Anharmonic zero-point energy of ClCN

In dimensionless normal coordinates q ∈ ℝ⁴, without rotational and Coriolis terms, model ClCN by H = Σωᵢ(pᵢ² + qᵢ²)/2 + V₃ + V₄ + Σqᵢ⁶, with pᵢ = −i∂ᵢ. In cm⁻¹, ω₁ = 2308 (C–N stretch), ω₂ = 747 (C–Cl stretch), ω₃ = 409 (bend) and ω₄ = 409 (bend), and

V₃ = −105q₁³ − 78q₁²q₂ + 39q₁q₂² + 188(q₁q₃² + q₁q₄²) − 33q₂³ + 43(q₂q₃² + q₂q₄²),
V₄ = 7.2q₁⁴ + 4.4q₁²q₂² − 44(q₁²q₃² + q₁²q₄²) + 1.9q₂⁴ − 4.6(q₂²q₃² + q₂²q₄²) + 8.9(q₃⁴ + q₄⁴) + 18q₃²q₄².

These are the leading terms, rounded, of a fit to B3LYP/def2-TZVPP gradients, and the sextic wall is added by hand. Bound the lowest eigenvalue E. All claims are about this model, not about experiment.

Bounds, including any figure marked "at least", are rounded outwards (lower ones down, upper ones up), and the threshold for t is rounded up. Widths and percentages come from the printed numbers.

The wall is needed. Without it, the potential along q = t(−1, 0, 1, 0) is 1358.5t² − 83t³ − 27.9t⁴, negative beyond t = 5.65, so a wave packet moved out there has arbitrarily low energy.

The harmonic ground state has energy 1936.5, plus ¾(7.2 + 1.9 + 17.8) + ¼(4.4 − 88 − 9.2 + 18) = 1.475 from V₄ and 7.5 from the wall. So E ≤ 1945.475. At second order, V₃'s mean slopes lower this by 50²/4616 + 45.5²/1494 = 1.927, and its three-quantum states by 8.186 (2.827 from q₁q₃²). The result, 1935.362, is no bound.

For polynomials Wᵢ(q), ‖(∂ᵢ + Wᵢ)ψ‖² ≥ 0 says that pᵢ² ≥ ∂ᵢWᵢ − Wᵢ². So E ≥ L if the potential plus Σωᵢ(∂ᵢWᵢ − Wᵢ²)/2 − L is a sum of squares. A semidefinite program finds W and Gram matrices of sizes 16, 8, 8 and 3, which are then made exact and checked. The slack is the distance from L to the best upper bound, 1934.82, relative to the 10.7 by which the harmonic state lies above that.

terms in Wᵢ | coefficients | L | slack | time
linear | 8 | 1176.5 | 7090% | 200 ms
linear, and qᵢ², qᵢ³ | 14 | 1627.3 | 2870% | 100 ms
any quadratic (without qᵢ³) | 22 | 1771.1 | 1530% | 100 ms
cubic in qᵢ and one other mode | 42 | 1931.0 | 36% | 100 ms
any cubic | 48 | 1931.1 | 35% | 200 ms

Ritz's method gives E ≤ 1943.02 with up to 2 quanta (15 states), 1934.93 with up to 4 quanta (70 states), 1934.85 with up to 6 quanta (210 states) and 1934.82 with up to 14 quanta (3060 states).

The last certificate's largest terms are

W₁ ≈ 0.997q₁ + 0.058q₃² + 0.058q₄² − 0.045q₁² − 0.031q₁q₂
W₂ ≈ 1.008q₂ − 0.064 − 0.043q₂² + 0.029q₃² + 0.029q₄²
W₃ ≈ 0.994q₃ + 0.139q₁q₃ + 0.049q₂q₃ − 0.033q₁²q₃ + 0.018q₃³
W₄ ≈ 0.994q₄ + 0.139q₁q₄ + 0.049q₂q₄ − 0.033q₁²q₄ + 0.018q₄³

To first order, 188q₁q₃² calls for 2·188/3126 = 0.12 as the coefficient of q₁q₃ in W₃; the optimum has 0.14. The dual program is a relaxation: it minimizes the energy over moments of q that obey just these inequalities. The next table gives the fall in L when one Wᵢ alone is kept linear, and uncertified moments for linear W / cubic W / the best Ritz state.

mode | loss | ⟨q⟩ | ⟨q²⟩ | ⟨q⁴⟩
1 (2308) | 360 | −0.183 / −0.024 / −0.023 | 0.918 / 0.512 / 0.509 | 11.02 / 0.80 / 0.77
2 (747) | 20 | −0.001 / 0.061 / 0.059 | 0.538 / 0.505 / 0.502 | 4.04 / 0.76 / 0.75
3 (409) | 2.5 | 0 | 1.047 / 0.502 / 0.495 | 14.35 / 0.78 / 0.72
4 (409) | 2.5 | 0 | 1.047 / 0.502 / 0.495 | 14.35 / 0.78 / 0.72

Of the first row's slack, the second row (one-mode terms) removes 59%, and the fourth (those and pairs of modes) 99.50%. For this model of ClCN, 1931.1 ≤ E ≤ 1934.82, a width of 0.19% of E. The harmonic value 1936.5 is too high by at least 1.6, and the second-order one is too high by at least 0.54. With the wall raised from 1, the same methods give [1940.3, 1948.6] (width 8.3) at 3 and [1968, 1988] (width 20) at 10.

Gaps and ratios use the printed bounds unless stated. Intermediate decimals and uncertified values are each rounded from full precision, but the second-order result uses the printed terms. The final lower bound is the row 'any cubic', and needs its whole certificate, not just the terms printed.